Two unequal rooms joined by one door

The hard box 0 < x < 9, 0 < y < 3 has a thin hard wall at x = 5, open for 0 < y < 1. Bound the lowest levels of the continuum −∇².

Bounds, including those on the lowest level's shift, are rounded outwards (lower ones down, upper ones up). Gaps, percentages and the shift come from the printed numbers.

Without the wall, the first levels are 10π²/81 = 1.218 and 13π²/81 = 1.584. With the door shut, the first is 34π²/225 = 1.4914069. At energy E, the mode sin qy with q = mπ/3 has κ = √(q² − E), and with unit value at the wall and zero at both ends, its slope drops there by D = κ(coth 5κ + coth 4κ).

Weinstein's method lowers the levels by relaxing ψ = 0 on the wall to the single condition ∫gψ dy = 0. Take g = 12 on (1, 1.25) and 5 on (1.25, 3), so that G = ∫g sin qy dy = [12 cos(q) − 7 cos(5q/4) − 5 cos(3q)]/q. At E = 1.48:

m | κ | D | G | G²/D ≤
1 | 0.6191747i | −14.323 | 8.7741 | −5.374
2 | 1.705 | 3.410 | −2.358 | 1.631
3 | 2.8965 | 5.793 | −0.653 | 0.074
4 | 4.008 | 8.016 | −3.4616 | 1.495
5 | 5.093 | 10.19 | 0.809 | 0.065
6 | 6.164 | 12.33 | 1.114 | 0.101
7 | 7.229 | 14.46 | 2.423 | 0.407
8 | 8.289 | 16.58 | −0.895 | 0.049
9 | 9.346 | 18.69 | −1.268 | 0.087
10 | 10.40 | 20.80 | −1.629 | 0.128

The later terms add at most 0.299, for a total of at most −1.038. A negative total means that the constraint removes the one level below E, so λ₁ ≥ 1.48. From above, let ψ solve −∇²ψ = Eψ in each room. Across the door it is piecewise linear, with 0 at the ends and 1 at 0.5. Its transform is F = [4 sin(q/2) − 2 sin(q)]/q². At E = 1.49:

m | κ | D | F | F²D ≤
1 | 0.627198i | −112.80 | 0.24434 | −6.734
2 | 1.702 | 3.404 | 0.3949 | 0.531
3 | 2.89475 | 5.7895 | 0.40528 | 0.951
4 | 4.007 | 8.014 | 0.296 | 0.703
5 | 5.092 | 10.18 | 0.136 | 0.189
7 | 7.228 | 14.46 | −0.0695 | 0.070
8 | 8.288 | 16.58 | −0.074 | 0.091
9 | 9.345 | 18.69 | −0.045 | 0.038
10 | 10.40 | 20.80 | −0.016 | 0.006
11 | 11.454 | 22.91 | −0.002 | 0.001

The modes that the table skips have F = 0. The later terms add at most 0.055, for a total of at most −4.099. This has the sign of ∫|∇ψ|² − Eψ², so λ₁ ≤ 1.49. With several functions of each kind the sums become matrices, whose negative eigenvalues count the levels. The first row below starts afresh, with a constant g on each piece of wall and a single hat function in each door, and later rows subdivide these, most finely near the wall's tips.

functions g, ψ | λ₁ | λ₂ | λ₃ | λ₄ | λ₁'s gap/shift | time
1, 1 | 1.476 to 1.488 | 1.688 to 1.707 | 2.606 to 2.661 | 3.40 to 3.54 | 214% | 0.1 s
4, 2 | 1.4846 to 1.4867 | 1.701 to 1.705 | 2.646 to 2.656 | 3.503 to 3.521 | 37% | 0.1 s
7, 5 | 1.48555 to 1.48597 | 1.702 to 1.704 | 2.650 to 2.653 | 3.510 to 3.515 | 7.5% | 0.2 s
14, 12 | 1.485757 to 1.485793 | 1.702 to 1.703 | 2.651 to 2.652 | 3.512 to 3.513 | 0.64% | 0.2 s

The shift of λ₁ from the shut room is 0.005613 to 0.005650, and the table divides by the first. That is 2.1% of what removing the wall would give, with 33% of it open.